Weighted cluster bounds for the mass-imbalanced Hubbard model on a chain with triangles, four-rings and four sites per cell at n = 9/8

Spin-½ electrons move on an infinite one-dimensional lattice with sites A, B, C and D in each cell. Each cell's bonds, with the far end's cell offset in brackets, are of five types:
  α: A–B, A–D
  β: B–C, C–D
  γ: B–D
  δ: C–C(1)
  ζ: D–B(1)
Coordination numbers are 2 for A, and 4 for B, C and D.

  H = Σ_bonds [−t↑ T↑_ij − t↓ T↓_ij] + Σ_sites U d_i,

with T↑_ij = c†_i↑ c_j↑ + h.c., T↓_ij = c†_i↓ c_j↓ + h.c., n_i = n_i↑ + n_i↓ and d_i = n_i↑ n_i↓. Here t↑ = 1, t↓ = 0.8 and U = 4. There are n = 9/8 electrons per site, or 9/2 per cell, with any magnetization, and e is the ground-state energy per site. How well do clusters of 2 to 8 sites bound e from below?

Bounds are rounded outwards (lower ones down, upper ones up), and levels are rounded down unless marked “about”; a tiny safety margin can shift even round values. Unless stated otherwise, gaps and percentages come from the printed numbers.

Single bonds. Sharing each site's terms equally among its bonds writes H − μ Σ n_i, with μ = 4.6, as a sum of two-site operators h.
  α, 2 per cell (1 = A, 2 = B): h = −T↑_12 − 0.8 T↓_12 + 2 d_1 + d_2 − 2.3 n_1 − 1.15 n_2. With N = 0 to 4 electrons the lowest levels are 0, −1.725 − 0.025√2129 ≥ −2.8786, −4.6992, −3.675 − 0.025√1609 ≥ −4.6779 and −3.9.
  β, 2 per cell (1 = B, 2 = C): h = −T↑_12 − 0.8 T↓_12 + (d_1 + d_2) − 1.15(n_1 + n_2). The levels are 0, −2.15, −1.8 − 0.1√349 ≥ −3.6682, −3.45 and −2.6.
  γ, 1 per cell (1 = B, 2 = D): the same h as β.
  δ, 1 per cell (1 = C, 2 = C): the same h as β.
  ζ, 1 per cell (1 = D, 2 = B): the same h as β.
A cell has ⟨Σ n_i⟩ = 4.5, so e ≥ [2 × (−4.6992) + 2 × (−3.6682) − 3.6682 − 3.6682 − 3.6682 + 4.6 × 4.5]/4 ≥ −1.7599.

Upper bounds come from trial states. Uncorrelated sites, filled at random so as to minimize just the on-site terms, have energy 0.5. A Hartree–Fock state in a doubled cell (local spins up to 0.42, a net spin of 0.06 per site, densities that differ by up to 0.33 on equivalent sites) gives e ≤ −0.1743. Matrix-product states of bond dimension 16, 40 and 100 give e ≤ −0.2222, −0.2560 and −0.2661. A gap is the distance from a lower bound to −0.2661, relative to the energy 0.5 + 0.2661 = 0.7661 gained over the uncorrelated sites.

Anderson's clusters. Averaging a ground state over the lattice's symmetries keeps its energy and gives equivalent terms equal means. The equivalent sites are B ~ D. So if a cluster operator h has the same total coefficient, for each type of term, as one cell of H − μ Σ n_i, then 4e − 4.5μ = ⟨h⟩, which is at least the lowest level λ of h over all sectors of particle number and Sᶻ. Each bound has its own best μ, and a cluster's means refer to a mixture of the lowest states of h with the right density. Several clusters (I, II, …) may share h, and then their λ add. In equal sharing, each of them counts once for every symmetric copy that it has per cell. The table gives the lower bound on e when each total is shared equally, and when the shares are optimized. Sites are named by position, so B1 is site B of cell 1.
row | sites | shape | bonds | largest sector | equal weights | optimized | gap | seconds
(a) | A0 B0 D0; C0 D0 B1; C0 D0 C1 | triangle; path; path | 2α 1γ; 1β 1ζ; 1β 1δ | 9 | −0.9759 | −0.9014 | 83% | 0.4
(b) | A0 B0 C0 D0; C0 D0 B1 C1 | two triangles; 4-ring | 2α 2β 1γ; 2β 1δ 1ζ | 36 | −0.6557 | −0.5772 | 41% | 0.4
(c) | A0 B0 C0 D0 B1; A0 B0 C0 D0 C1 | two triangles, one dangling site; two triangles, one dangling site | 2α 2β 1γ 1ζ; 2α 2β 1γ 1δ | 100 | −0.6639 | −0.5668 | 39% | 1
(d) | A0 B0 C0 D0 B1 C1 | two triangles, 4-ring | 2α 3β 1γ 1δ 1ζ | 400 | −0.5288 | −0.4651 | 26% | 1
(e) | A0 B0 C0 D0 B1 C1 D1 | three triangles, 4-ring | 2α 4β 2γ 1δ 1ζ | 1225 | −0.5626 | −0.4512 | 24% | 7
(f) | C0 D0 A1 B1 C1 D1 B2 | two triangles, 4-ring, one dangling site | 2α 3β 1γ 1δ 2ζ | 1225 | −0.5033 | −0.4401 | 23% | 6
(g) | A0 B0 C0 D0 A1 B1 C1 D1 | four triangles, 4-ring | 4α 4β 2γ 1δ 1ζ | 4900 | −0.5002 | −0.4239 | 21% | 24
With equal weights (c) and (e) each lose to some smaller cluster. Optimized, (d) with 6 sites beats every equal-weight row. At equal size, optimized (f) beats (e) despite having fewer bonds.

Number the sites as listed, from 1. Row (b) has bonds α 12 14, β 23 34, γ 24 in I and β 12 34, δ 14, ζ 23 in II. Its optimized weights, at μ = 3.22, round to
  h on I = −1.6(T↓_12 + T↓_14)/2 − 0.3(T↓_23 + T↓_34)/2 − 0.8 T↓_24 − 2(T↑_12 + T↑_14)/2 − 0.33(T↑_23 + T↑_34)/2 − T↑_24 + 4 d_1 + 4.41(d_2 + d_4)/2 − 0.03 d_3 − 3.22 n_1 − 3.68(n_2 + n_4)/2 − 0.01 n_3.
  h on II = −1.3(T↓_12 + T↓_34)/2 − 0.8 T↓_14 − 0.8 T↓_23 − 1.67(T↑_12 + T↑_34)/2 − T↑_14 − T↑_23 + 3.59(d_2 + d_3)/2 + 4.03(d_1 + d_4)/2 − 2.76(n_2 + n_3)/2 − 3.21(n_1 + n_4)/2.
With 0, 1, 2, … electrons the lowest levels are about 0.00, −4.46, −7.65, −8.519, −8.522, −8.529, −8.47, −7.10, −5.44 on I; 0.00, −3.34, −5.94, −7.20, −8.275, −8.275, −8.09, −6.57, −4.32 on II. The proved minima give e ≥ [−8.5288 − 8.2750 + 3.22 × 4.5]/4 ≥ −0.5785. A separate certificate, not shown, has less rounded coefficients, and its own minima over all particle numbers give −0.5772.

Row (f) has bonds α 34 36, β 12 45 56, γ 46, δ 15, ζ 24 67. In its certificate, at μ = 2.9, h is the sum over rows of the coefficient times the average of the operators.
operators | equal share | mean at equal shares (uncertified) | optimized coefficient, rounded
T↑_ij on α bonds, total −2:
  T↑_34 | 1/2 | 0.55 | −1.02
  T↑_36 | 1/2 | 0.47 | −0.98
T↓_ij on α bonds, total −1.6:
  T↓_34 | 1/2 | 0.15 | −0.86
  T↓_36 | 1/2 | 0.13 | −0.74
T↑_ij on β bonds, total −2:
  T↑_12 | 1/3 | 0.43 | −0.43
  T↑_45 | 1/3 | 0.09 | −0.97
  T↑_56 | 1/3 | 0.32 | −0.6
T↓_ij on β bonds, total −1.6:
  T↓_12 | 1/3 | 0.32 | −0.52
  T↓_45 | 1/3 | 0.09 | −0.79
  T↓_56 | 1/3 | 0.46 | −0.29
T↑_ij on ζ bonds, total −1:
  T↑_24 | 1/2 | 0.38 | −0.59
  T↑_67 | 1/2 | 0.32 | −0.41
T↓_ij on ζ bonds, total −0.8:
  T↓_24 | 1/2 | 0.60 | −0.53
  T↓_67 | 1/2 | 0.48 | −0.27
d_i on B and D, total 8:
  d_2 | 1/4 | 0.27 | 0.58
  d_4 | 1/4 | 0.22 | 3.94
  d_6 | 1/4 | 0.21 | 3.24
  d_7 | 1/4 | 0.12 | 0.24
d_i on C, total 4:
  d_1 | 1/2 | 0.24 | 1.79
  d_5 | 1/2 | 0.21 | 2.21
n_i on B and D, total −5.8:
  n_2 | 1/4 | 1.22 | −0.31
  n_4 | 1/4 | 1.09 | −2.92
  n_6 | 1/4 | 1.05 | −2.46
  n_7 | 1/4 | 1.10 | −0.11
n_i on C, total −2.9:
  n_1 | 1/2 | 1.14 | −1.25
  n_5 | 1/2 | 1.09 | −1.65
The terms that leave no choice add −T↑_46 − 0.8 T↓_46 − T↑_15 − 0.8 T↓_15 + 4 d_3 − 2.9 n_3.
The levels are about 0.00, −5.09, −8.95, −11.34, −13.14, −14.12, −14.57, −14.810, −14.811, −14.71, −14.37, −13.38, −11.74, −9.78, −7.20. The proved minimum gives e ≥ [−14.8112 + 2.9 × 4.5]/4 = −0.4403. A separate certificate with less rounded coefficients gives −0.4401. Equal weights let ⟨T↓_56⟩ exceed ⟨T↓_45⟩ by 0.37, and the optimum brings both to about 0.19.

Reweighting (f) gains 0.0632, or 27% of its gap at equal weights. By the unrounded bounds of separate runs, reweighting only T↑_ij gives 16% of that gain, only T↓_ij gives 16%, only d_i gives 6% and only n_i gives 6%. Reweighting all but T↑_ij gives 79%, all but T↓_ij gives 85%, all but d_i gives 34% and all but n_i gives 35%.

The gap 0.1740 of (f) splits among the terms of H by the difference of their uncertified means:
term | coefficient per site | mean in the bound | in the best trial state | part of the gap
T↑_ij on α bonds | −0.5 | 0.4413 | 0.3619 | 0.0397
T↓_ij on α bonds | −0.4 | 0.1900 | 0.3534 | −0.0654
T↑_ij on β bonds | −0.5 | 0.2346 | 0.2910 | −0.0282
T↓_ij on β bonds | −0.4 | 0.1895 | 0.2833 | −0.0375
T↑_ij on γ bonds | −0.25 | 0.4271 | 0.2291 | 0.0495
T↓_ij on γ bonds | −0.2 | 0.3137 | 0.2091 | 0.0209
T↑_ij on δ bonds | −0.25 | 0.7620 | 0.3908 | 0.0928
T↓_ij on δ bonds | −0.2 | 0.7621 | 0.3896 | 0.0745
T↑_ij on ζ bonds | −0.25 | 0.4721 | 0.4559 | 0.0041
T↓_ij on ζ bonds | −0.2 | 0.6104 | 0.4543 | 0.0312
d_i on A | 1 | 0.1701 | 0.1544 | −0.0157
d_i on B and D | 2 | 0.2229 | 0.2059 | −0.0340
d_i on C | 1 | 0.1864 | 0.2284 | 0.0420
These approximate parts add up to 0.1739.

Result: −0.4239 ≤ e ≤ −0.2661, a gap of 21%. The lower bound comes from row (g), by a separate certificate that is not shown. The best mean-field energy found, −0.1743, is too high by 0.0918 to 0.2496.